Where are the electrons of Po⁴⁺?

The polonium ion Po⁴⁺ has 80 electrons and a fixed nucleus, with H = Σᵢ(−½∇ᵢ² − 84/rᵢ) + W (continuum, nonrelativistic, atomic units), where W sums 1/rᵢⱼ over 3160 pairs. Let n count the electrons within R of the nucleus. Bound ⟨n⟩ in an exact ground state, of energy E, for R = 0.024, 0.083, 0.22, 0.67 and 2.2 bohr.

Bounds are rounded outwards (lower ones down, upper ones up). The gap and percentages come from the printed numbers.

The Hartree–Fock determinant [Xe] 4f¹⁴ 5d¹⁰ 6s² ¹S gives E ≤ −20673. So for any number t, a lower bound L on H + tn gives, in the ground state, t⟨n⟩ ≥ L − E ≥ L + 20673. Smearing the 80 electrons to Gaussians of width s lowers their repulsion, and their difference from a screening charge (charges q shaped like exp(−r²/a²)) has a positive Coulomb energy. Dropping that square gives Onsager's inequality W ≥ Σᵢu(rᵢ) − D, with u(r) = maxₛ[Σq erf(r/√(a² + s²))/r − 1/(√(2π)s)] and D = ΣΣqq′/√(π(a² + a′²)). That leaves independent electrons, whose lowest levels we add up. At t = 0, (q, a) = (3.7, 0.025), (14.9, 0.093), (34.7, 0.29), (26, 0.84) gives D ≤ 7999.62 (the unrounded sum of self-energies near 218, 952, 1656, 321 and cross terms near 646, 498, 129, 1916, 517, 1146). At a few radii, with one term for each Gaussian and the smeared electron's self-energy last, adding the terms as rounded:

r | best s | u(r) | screened charge 84 − ru
0.01 | 0.013 | 142 + 178 + 135 + 35 − 31 = 459 | 79.4
0.03 | 0.017 | 104 + 172 + 134 + 35 − 23 = 422 | 71.3
0.1 | 0.037 | 36.9 + 125.5 + 128.9 + 34.7 − 10.8 = 315.2 | 52.5
0.3 | 0.087 | 12.3 + 49.6 + 97.0 + 33.3 − 4.6 = 187.6 | 27.7
1 | 0.31 | 3.70 + 14.90 + 34.67 + 23.03 − 1.29 = 75.01 | 9.0
3 | 1.2 | 1.23 + 4.96 + 11.56 + 8.63 − 0.33 = 26.05 | 5.9

Lower bounds on the filled levels of −½∇² − 84/r + u are 1s² −3083.39, 2s² −529.28, 2p⁶ −512.08, 3s² −130.87, 3p⁶ −122.23, 3d¹⁰ −105.69, 4s² −32.16, 4p⁶ −28.24, 4d¹⁰ −20.85, 4f¹⁴ −10.71, 5s² −7.52, 5p⁶ −6.09, 5d¹⁰ −3.67, 6s² −2.35, so E ≥ −13035.02 − 7999.62 ≥ −21035. That gap, 362 or 1.8% of the upper bound's size, gets divided by t, so t can't be small, while a large t distorts the atom.

The term tn is a barrier of radius R for t > 0, which bounds the count from below, and a well for t < 0, which bounds it from above. The screening is refitted each time. The table has the best t tried from a round series, and, if that gives information, a smaller and a larger one.

R | t | L | count
0.024 | 700 | −19693 | ≥ 1.4
0.024 | 1500 | −18324 | ≥ 1.5
0.024 | 3000 | −16325 | ≥ 1.4
0.024 | −700 | −22522 | ≤ 2.7
0.024 | −1500 | −24434 | ≤ 2.6
0.024 | −3000 | −28916 | ≤ 2.8
0.083 | 150 | −19590 | ≥ 7.2
0.083 | 300 | −18295 | ≥ 7.9
0.083 | 700 | −15807 | ≥ 6.9
0.083 | −150 | −22645 | ≤ 13.2
0.083 | −300 | −24457 | ≤ 12.7
0.083 | −700 | −30402 | ≤ 13.9
0.22 | 50 | −19693 | ≥ 19.6
0.22 | 100 | −18474 | ≥ 21.9
0.22 | 200 | −16625 | ≥ 20.2
0.22 | −50 | −22511 | ≤ 36.8
0.22 | −100 | −24178 | ≤ 35.1
0.22 | −200 | −28100 | ≤ 37.2
0.67 | 20 | −19888 | ≥ 39.2
0.67 | 50 | −18504 | ≥ 43.3
0.67 | 100 | −16922 | ≥ 37.5
0.67 | −20 | −22301 | ≤ 81.4 (no information)
0.67 | −50 | −24457 | ≤ 75.7
0.67 | −100 | −28341 | ≤ 76.7
2.2 | 15 | −19980 | ≥ 46.2
2.2 | 30 | −19089 | ≥ 52.8
2.2 | 70 | −17189 | ≥ 49.7
2.2 | −700 | −77032 | ≤ 80.6 (no information)

For the barrier of height 1500 and radius 0.024, (q, a) = (3.5, 0.029), (14.9, 0.096), (34.8, 0.29), (26.2, 0.85) gives D ≤ 7835.10 and, per electron, the lower bounds 1s² −2064.44, 2p⁶ −469.61, 2s² −447.19, 3s² −113.70, 3p⁶ −112.07, 3d¹⁰ −107.73, 4s² −27.99, 4p⁶ −25.82, 4d¹⁰ −21.43, 4f¹⁴ −11.18, 5s² −6.55, 5p⁶ −5.58, 5d¹⁰ −3.76, 6s² −2.14, so H + tn ≥ −10488.22 − 7835.10 ≥ −18324. Hence ⟨n⟩ ≥ (−18324 + 20673)/1500 ≥ 1.5.

For the well of depth 1500 and radius 0.024, (q, a) = (4.7, 0.024), (14.6, 0.093), (34.2, 0.29), (25.8, 0.83) gives D ≤ 8296.18 and, per electron, the lower bounds 1s² −4259.37, 2p⁶ −602.27, 2s² −579.35, 3p⁶ −141.48, 3s² −140.32, 3d¹⁰ −102.02, 4s² −34.25, 4p⁶ −32.73, 4d¹⁰ −19.77, 4f¹⁴ −9.78, 5s² −7.92, 5p⁶ −6.98, 5d¹⁰ −3.44, 6s² −2.42, so H + tn ≥ −16137.24 − 8296.18 ≥ −24434. Hence ⟨n⟩ ≤ (−24434 + 20673)/(−1500) ≤ 2.6.

Taking the best rows, and that the count lies between 0 and 80:

R | subshells with ⟨r⟩ < R | determinant's count | certified count | enclosed charge 84 − ⟨n⟩
0.024 | 1s | 2.0 | 1.5 to 2.6 | 81.4 to 82.5
0.083 | 1s 2s 2p | 10.0 | 7.9 to 12.7 | 71.3 to 76.1
0.22 | 1s 2s 2p 3s 3p 3d | 27.7 | 21.9 to 35.1 | 48.9 to 62.1
0.67 | 1s 2s 2p 3s 3p 3d 4s 4p 4d 4f | 59.9 | 43.3 to 75.7 | 8.3 to 40.7
2.2 | 1s 2s 2p 3s 3p 3d 4s 4p 4d 4f 5s 5p 5d 6s | 79.0 | 52.8 to 80.0 | 4.0 to 31.2

The intervals span 55%, 48%, 48%, 54% and 34% of the determinant's counts. On average at most 27.2 electrons lie beyond 2.2 bohr.